Ground-state bootstrap of two coupled Kerr oscillators

Bosonic modes a and b have, with no cut-off on the number of quanta,
  H = a†²a² − 2a†a + b†²b² − 2b†b − 0.25(a†b† + ab).
Bound its lowest eigenvalue E₀ on both sides.

Bounds, including derived ones, are rounded outwards (lower ones down, upper ones up). Widths, growth factors and percentages come from the printed numbers.

H conserves a†a − b†b. Means are taken in a ground state, averaged over all phase rotations that fix H, (a, b) → (b, a) and complex conjugation, so they are real. The equations of motion are
  [a, H] = 2a†a² − 2a − 0.25b†
  [b, H] = 2b†b² − 0.25a† − 2b
Stationarity, ⟨[O, H]⟩ = 0, gives
  O = ab: 2⟨a†a²b⟩ + 2⟨b†ab²⟩ − 0.25⟨a†a⟩ − 4⟨ab⟩ − 0.25⟨b†b⟩ − 0.25 = 0
No operator lowers the ground energy, so ⟨O†[H, O]⟩ ≥ 0:
  O = a: −2⟨a†²a²⟩ + 2⟨a†a⟩ + 0.25⟨ab⟩ ≥ 0
  O = a†: 2⟨a†²a²⟩ + 2⟨a†a⟩ − 0.25⟨ab⟩ − 2 ≥ 0
  O = a†a: 0.25⟨ab⟩ ≥ 0
  O = a†b: 2⟨a†²b†a²b⟩ − 2⟨a†b†²ab²⟩ + 0.25⟨a†a²b⟩ + 4⟨a†b†ab⟩ − 0.25⟨b†ab²⟩ − 2⟨b†²b²⟩ + 0.5⟨ab⟩ ≥ 0

A product of two consecutive integers is nonnegative, so it may be subtracted:
  H − 0.532(a†a − 1)(a†a − 2) − 0.00341(a†a − 2)(a†a − 3) − 0.532(b†b − 1)(b†b − 2) − 0.00341(b†b − 2)(b†b − 3) − 0.00175(a†a + b†b − 2)(a†a + b†b − 3) − 0.00332(a†a + b†b − 3)(a†a + b†b − 4) − 0.00114(a†a + b†b − 4)(a†a + b†b − 5) = 0.45838a†²a² − 0.01242a†b†ab + 0.45838b†²b² − 0.88632a†a − 0.25(a†b† + ab) − 0.88632b†b − 2.24206
This equals −4.8 + v†Gv, where the positive pivots of G's Gaussian elimination show that it is a sum of squares:
  v = (ab, b†b, a†a, a†b†, 1), G = [0.063, 0.0599, 0.0599, 0, −0.294; 0.0599, 0.45838, −0.05016, −0.0599, −0.6848; 0.0599, −0.05016, 0.45838, −0.0599, −0.6848; 0, −0.0599, −0.0599, 0.0249, 0.1638; −0.294, −0.6848, −0.6848, 0.1638, 2.53304], pivots ≈ 0.063, 0.40, 0.37, 5.2×10⁻⁴, 0.042
So E₀ ≥ −4.8. With squares only, the optimum has ⟨(a†a − 1)(a†a − 2)⟩ = −0.15, which no whole number of quanta allows. Imposing the sign of such products, near the mean numbers that diagonalization gives for the Kerr modes and their total, closes 40% of its distance from the best upper bound found below.

By themselves, squares O†O with O above degree 2 add nothing, since their leading terms can't cancel. They count in the rows that impose both ⟨O†O⟩ ≥ 0 and ⟨O†[H, O]⟩ ≥ 0, which do not use the products. The table has the least and greatest ⟨H⟩ that the constraints allow, for all O up to a degree, from exactly checked semidefinite duals. The width between them is relative to 2.04, the best upper bound's gain over the best coherent state, whose energy is about −2.531.

constraints | free moments | lower | upper | width | seconds
squares only | 6 | −4.814 | none | — | 0.03
squares and such products | 6 | −4.718 | none | — | 0.05
both, degree 2 | 8 | −4.79 | −1.27 | 1.7 | 0.07
both, degree 3 | 13 | −4.77 | −4.20 | 0.28 | 0.1
both, degree 4 | 19 | −4.57253834 | −4.33 | 0.12 | 0.3
both, degree 5 | 26 | −4.57253785 | −4.57253784 | 4.9×10⁻⁹ | 1

A trial state with 30 oscillator states a mode gives E₀ ≤ −4.57253784. With constraints left out at degree 4, each bound's distance from the opposite end of the best interval, [−4.57253785, −4.57253784], grows by the factor in brackets:

restriction | lower | upper
O above degree 2 only annihilates | −4.76 (×3.7×10⁵) | −1.28 (×14)
O above degree 2 has at most one creation operator | −4.74 (×3.3×10⁵) | −2.15 (×10)
no O above degree 2 mixes modes | −4.623 (×1.0×10⁵) | −3.88 (×2.9)
⟨O†[H, O]⟩ ≥ 0 only to degree 3, stationarity kept | −4.57253835 (×1.0) | −4.32 (×1.0)
⟨O†O⟩ only to degree 3 | −4.75 (×3.5×10⁵) | −4.31 (×1.1)

With ⟨H⟩ at most the trial state's energy, the constraints bound other means, beside uncertified values.

mean of | certified at degree 4 | an optimum with squares only
a†a | [1.57560, 1.57563] | 1.57
a†²a² | [1.18484, 1.18489] | 1.00
a†b† + ab | [2.55930, 2.55931] | 2.07
a†b†ab | [2.76044, 2.76051] | 2.57

The best coherent state, rounded to a = 1.1 and b = 1.1, gives E₀ ≤ −2.516. On the Fock states |0, 0⟩, |1, 1⟩, |2, 2⟩, |3, 3⟩,
  H = [0, −0.25, 0, 0; −0.25, −4, −0.5, 0; 0, −0.5, −4, −0.75; 0, 0, −0.75, 0],
and the vector (0.05, 0.9, 1, 0.16) gives E₀ ≤ −4.5712. The ratio ⟨a†²a²⟩/⟨a†a⟩² is in [0.4772, 0.4773], so the number distribution is narrower than Poisson's. The covariance of a†a and b†b is positive, in [0.27783, 0.27800].